Three lower bounds compared for a particle on the 4-sphere

(a) A particle on the unit 4-sphere has H = −∇² + V with V = −(1/4) cos θ − (1/2) cos³θ (ħ²/2m = 1), where θ is the angle from a pole. E₀ is its lowest energy. Bound E₀ by a solvable potential, by a factorization and by Temple's inequality.
(b) As in (a), with V = −(1/4) cos θ − 2 cos³θ.

Bounds are rounded outwards (lower ones down, upper ones up), and energy variances are rounded up. Gaps, percentages and ratios of misses come from the rounded numbers as printed.

(a) The ground state has no node, so work among functions of θ alone. Here ∇²ψ = ψ″ + 3ψ′ cot θ, with weight sin³θ. With c = cos θ ∈ [−1, 1], V = −c³/2 − c/4.

Without V, level n is n(n + 3). Since
  V + 3/4 = −c³/2 − c/4 + 3/4 = (1 − c)[(1/2)(c + 1/2)² + 5/8] ≥ 0
min–max gives E₀ ≥ −3/4.

For real W(θ), integrating ‖ψ′ + Wψ‖² by parts gives H = A†A + U, with A = d/dθ + W and U = V + div W − W², where div W = W′ + 3W cot θ. As A†A ≥ 0, E₀ ≥ inf U, and a number lies under U if the difference can be written with no negative term. With W = (bc² + a) sin θ, U = b²c⁶ + (2ab − b²)c⁴ + (6b − 1/2)c³ + (a² − 2ab)c² + (4a − 2b − 1/4)c − a², and inf U is largest near a = 0.104 and b = 0.0831. For W = (c²/12 + 5/48) sin θ,
  div W = c³/2 + c/4 and W² = −c⁶/144 − c⁴/96 + 5c²/768 + 25/2304
  U = c⁶/144 + c⁴/96 − 5c²/768 − 25/2304
  U + 3/256 = c⁶/144 + c⁴/96 − 5c²/768 + 1/1152 = (c² − 1/4)²(c²/144 + 1/72) ≥ 0
so E₀ ≥ −3/256 > −0.01172.

Let E₁ be the next level in this sector. Without V, level n is n(n + 3). Since
  V + 3/4 = −c³/2 − c/4 + 3/4 = (1 − c)[(1/2)(c + 1/2)² + 5/8] ≥ 0
min–max gives E₁ ≥ 4 − 3/4 = 13/4. If E₁ ≥ ρ, then (H − E₀)(H − ρ) ≥ 0, so a state of mean energy η < ρ and variance σ² gives Temple's bounds η − σ²/(ρ − η) ≤ E₀ ≤ η.

For ψ = 1 + c/10, Hψ = −c⁴/20 − c³/2 − c²/40 + 3c/20. Averaging over the normalized measure, ⟨cⁿ⁺²⟩/⟨cⁿ⟩ = (n + 1)/(n + 5) and odd moments vanish, so ⟨c²⟩ = 1/5, ⟨c⁴⟩ = 3/35, ⟨c⁶⟩ = 1/21 and ⟨c⁸⟩ = 1/33. Then
  ‖ψ‖² = ⟨c²/100 + c/5 + 1⟩ = 1/500 + 1 = 501/500
  (ψ, Hψ) = ⟨−c⁵/200 − c⁴/10 − 201c³/400 − c²/100 + 3c/20⟩ = −3/350 − 1/500 = −37/3500
  ‖Hψ‖² = ⟨c⁸/400 + c⁷/20 + 101c⁶/400 + c⁵/100 − 239c⁴/1600 − 3c³/400 + 9c²/400⟩ = 1/13200 + 101/8400 − 717/56000 + 9/2000 = 1403/369600
so η = (−37/3500)/(501/500) = −37/3507 and σ² = (1403/369600)/(501/500) − (37/3507)² < 0.00368. Thus E₀ ≥ −37/3507 − 0.00368/(13/4 + 37/3507) > −0.01168.

So −0.01168 ≤ E₀ ≤ −0.01055, a gap of 0.15% of the zero-point energy (0.739). Numerically (uncertified) E₀ ≈ −0.010924. On the same scale the lower bounds −0.75000, −0.01172 and −0.01168 miss it by 100%, 0.11% and 0.10%, and the upper by 0.051%.

(b) With c = cos θ ∈ [−1, 1], V = −2c³ − c/4.

Without V, level n is n(n + 3). Since
  V + 9/4 = −2c³ − c/4 + 9/4 = (1 − c)[2(c + 1/2)² + 7/4] ≥ 0
min–max gives E₀ ≥ −9/4.

With W = ac sin θ, U = a²c⁴ − 2c³ + (5a − a²)c² − c/4 − a, and inf U is largest near a = 0.448. For W = (c/2) sin θ,
  div W = 5c²/2 − 1/2 and W² = c²/4 − c⁴/4
  U = c⁴/4 − 2c³ + 9c²/4 − c/4 − 1/2
  U + 8/15 = c⁴/4 − 2c³ + 9c²/4 − c/4 + 1/30 = (15/32)(c − 4/15)² + c²(1 − c)(7/4 − c/4) + c²/32 ≥ 0
so E₀ ≥ −8/15 > −0.534.

Without V, level n is n(n + 3). Since
  V + 9/4 = −2c³ − c/4 + 9/4 = (1 − c)[2(c + 1/2)² + 7/4] ≥ 0
min–max gives E₁ ≥ 4 − 9/4 = 7/4.

For ψ = 1 + c/3, Hψ = −2c⁴/3 − 2c³ − c²/12 + 13c/12. Averaging over the normalized measure, ⟨cⁿ⁺²⟩/⟨cⁿ⟩ = (n + 1)/(n + 5) and odd moments vanish, so ⟨c²⟩ = 1/5, ⟨c⁴⟩ = 3/35, ⟨c⁶⟩ = 1/21 and ⟨c⁸⟩ = 1/33. Then
  ‖ψ‖² = ⟨c²/9 + 2c/3 + 1⟩ = 1/45 + 1 = 46/45
  (ψ, Hψ) = ⟨−2c⁵/9 − 4c⁴/3 − 73c³/36 + 5c²/18 + 13c/12⟩ = −4/35 + 1/18 = −37/630
  ‖Hψ‖² = ⟨4c⁸/9 + 8c⁷/3 + 37c⁶/9 − 10c⁵/9 − 623c⁴/144 − 13c³/72 + 169c²/144⟩ = 4/297 + 37/189 − 89/240 + 169/720 = 2027/27720
so η = (−37/630)/(46/45) = −37/644 and σ² = (2027/27720)/(46/45) − (37/644)² < 0.0683. Thus E₀ ≥ −37/644 − 0.0683/(7/4 + 37/644) > −0.096.

So −0.096 ≤ E₀ ≤ −0.057, a gap of 1.8% of the zero-point energy (2.19). Numerically (uncertified) E₀ ≈ −0.0638. On the same scale the lower bounds −2.250, −0.534 and −0.096 miss it by 100%, 21% and 1.5%, and the upper by 0.31%. Here Temple's inequality comes 0.4702/0.0322 ≈ 15 times closer than the factorization.